The dipole moment μ_z of MgSi⁺ from energy bounds alone

MgSi⁺ has a bond of 2.72 Å, with z pointing from Mg to Si. Ĥ is the Coulomb Hamiltonian of 5 electrons (20 more are frozen) in 8 orbitals: 7σ² 8σ² 3π¹ of Hartree–Fock (ROHF) in cc-pVTZ, and the 5 virtual combinations closest to the ANO-RCC-MB space. Its rounded integrals define a finite-basis problem, not the continuum one. Energies are in mEh, with totals counted from E(ROHF) = −488.247 Eh. The spin-averaged Fock levels are 7σ −752 (84% on Si), 8σ −475 (51% on Si), 3π −297/−176, 9σ −195 (71% on Mg), 4π −97/−86 and 10σ 22 (64% on Mg). Percentages are uncertified weights of orbitals on atoms and, below, of vectors in excitations i → a of the ROHF determinant (only the largest are listed).

ψ is the lowest of 252 ²B₁ states (in C₂v), and A is the dipole moment μ_z, Σqz over all charges q, about the centre of nuclear charge (in D). Operators are projected on these states. Enclose ⟨A⟩ in ψ from the concavity of the lowest energy of Ĥ + λA, using a sharp floor under the second level and these trial states, found anew at each λ in fixed orbitals: configuration interaction truncated by excitation rank. Bounds are rounded outwards. Widths are taken from the printed bounds; other table entries, intermediate steps and diagnostics use unrounded values.

As exceptions, the worked example's bounds on ⟨A⟩, its δ, each λ* and ratios quoted in the text come from the printed numbers. The Ritz bound U is rounded up, and Temple's L down.

Shell by shell, ROHF gives 10.076 (frozen electrons) − 2×4.890 (7σ) + 2×0.025 (8σ) − 5.187 (3π) ≈ −4.84. A's spectrum lies between A₋ = −27.2 and A₊ = 57.1. With ψ as a trial state, the lowest ²B₁ level of Ĥ + λ(A + 4.8) obeys E₀(λ) ≤ E₀(0) + λ(⟨A⟩ + 4.8). So ⟨A⟩ is enclosed by a Ritz bound U ≥ E₀(0) and Temple's L = E − σ²/(β − E) ≤ E₀(±λ), where E and σ are a trial state's mean energy and spread. β is the second level (at λ = 0, 89% 8σ → 9σ) rounded down, and is proved by an untimed Cholesky factorization after lifting the lowest state. λ is in mEh per D.

CISDT (154 functions) has U = −42.4. At λ = 5, L = −44.41 − 28.915²/(56 + 44.41) ≈ −52.8, so ⟨A⟩ ≥ −4.8 + (−52.8 + 42.4)/5 ≈ −6.9. At λ = −10, L = −98.30 − 34.961²/(−28 + 98.30) ≈ −115.7, so ⟨A⟩ ≤ −4.8 + (−42.4 + 115.7)/10 ≈ 2.6.
λ | E | σ | β | L | ⟨A⟩
−20 | −227.1 | 30.8 | −154 | −240.1 | ≤ 5.1
−10 | −98.3 | 35.0 | −28 | −115.7 | ≤ 2.6
−5 | −60.7 | 37.3 | 11 | −80.2 | ≤ 2.8
−2 | −47.3 | 36.6 | 30 | −64.7 | ≤ 6.4
0 | −42.5 | 35.2 | 39 | −57.7 | –
1 | −41.3 | 34.2 | 43 | −55.2 | ≥ −17.6
2 | −40.9 | 33.0 | 47 | −53.3 | ≥ −10.3
5 | −44.4 | 28.9 | 56 | −52.8 | ≥ −6.9
10 | −63.9 | 21.9 | 61 | −67.8 | ≥ −7.4
20 | −139.0 | 18.2 | 7 | −141.3 | ≥ −9.8

Summed over excited states, the uncertified curvature −E₀″(0) is χ = 2×3.49²/130 (42% 8σ → 9σ) + 2×6.06²/167 (35% 8σ → 9σ) + 2×2.37²/180 (70% 8σ² → 3π²) + 2×2.25²/223 (39% 8σ² → 9σ²) + … ≈ 0.811. If the uncertainty δ = U − L(0) = 15.3 and χ stayed constant, ±λ would give a width of 2δ/λ + χλ, which is least, 10, at λ* = √(30.6/0.811) ≈ 6.1. Of the actual 9.5, rounding aside, about 63% comes from curvature, 33% from the errors of L and the rest from the error of U.

For each trial space, trying round λ in a range set by λ*, the excitation gap and A's spread, and with the width in units of 1.70, the distance from ROHF's −4.84 to the uncertified true −3.14:
trial | dimension | ms each | δ | λ* | best λ tried | lower | upper | width
ROHF | 1 | <0.1 | 570 | 37 | 10, −2 | A₋ | A₊ | 50
CIS | 10 | 0.1 | 540 | 36 | ±20 | −17 | 44 | 36
CISD | 60 | 0.4 | 24 | 7.7 | 10, −5 | −10 | 7 | 10
CISDT | 154 | 1 | 15 | 6.1 | 5, −10 | −6.9 | 2.6 | 5.6
CISDTQ | 233 | 3 | 0.10 | 0.50 | ±0.5 | −3.55 | −2.73 | 0.48

From CISDT to CISDTQ, δ shrinks 150-fold and the width 12-fold. The ROHF value, −4.841, is first excluded by CISDTQ, and that proves that correlation in this space raises ⟨A⟩ by 1.29 to 2.12 D. ⟨A⟩ is negative, as CISDTQ is the first to prove. Of the uncertified shift, 1.70, changes of occupation (chiefly 7σ −0.043, 8σ −0.161, 3π +0.028, 9σ +0.127 and 4π +0.033) supply 1.13. The other 0.57 is off-diagonal, A_pq times the density matrix, with its largest terms from 8σ–9σ (2×6.49×0.0750 ≈ 0.97), 9σ–10σ (2×6.49×(−0.0255) ≈ −0.33) and 8σ–10σ (2×1.87×(−0.0609) ≈ −0.23).

Varying Mg–Si, with new orbitals but λ kept near its best value above, CISDTQ gives:
Mg–Si | ROHF value | β − U | δ | λ | lower | upper
2.40 Å | −5.31 | 91 | 0.16 | ±0.5 | −3.9 | −2.8
2.72 Å | −4.84 | 83 | 0.10 | ±0.5 | −3.55 | −2.73
3.20 Å | −3.41 | 70 | 0.051 | ±0.2 | −2.89 | −2.17
3.70 Å | −1.41 | 59 | 0.033 | ±0.2 | −1.88 | −1.23
4.40 Å | 1.69 | 45 | 0.014 | ±0.2 | 0.42 | 1.22

So ⟨A⟩ has opposite signs at 3.70 Å and 4.40 Å.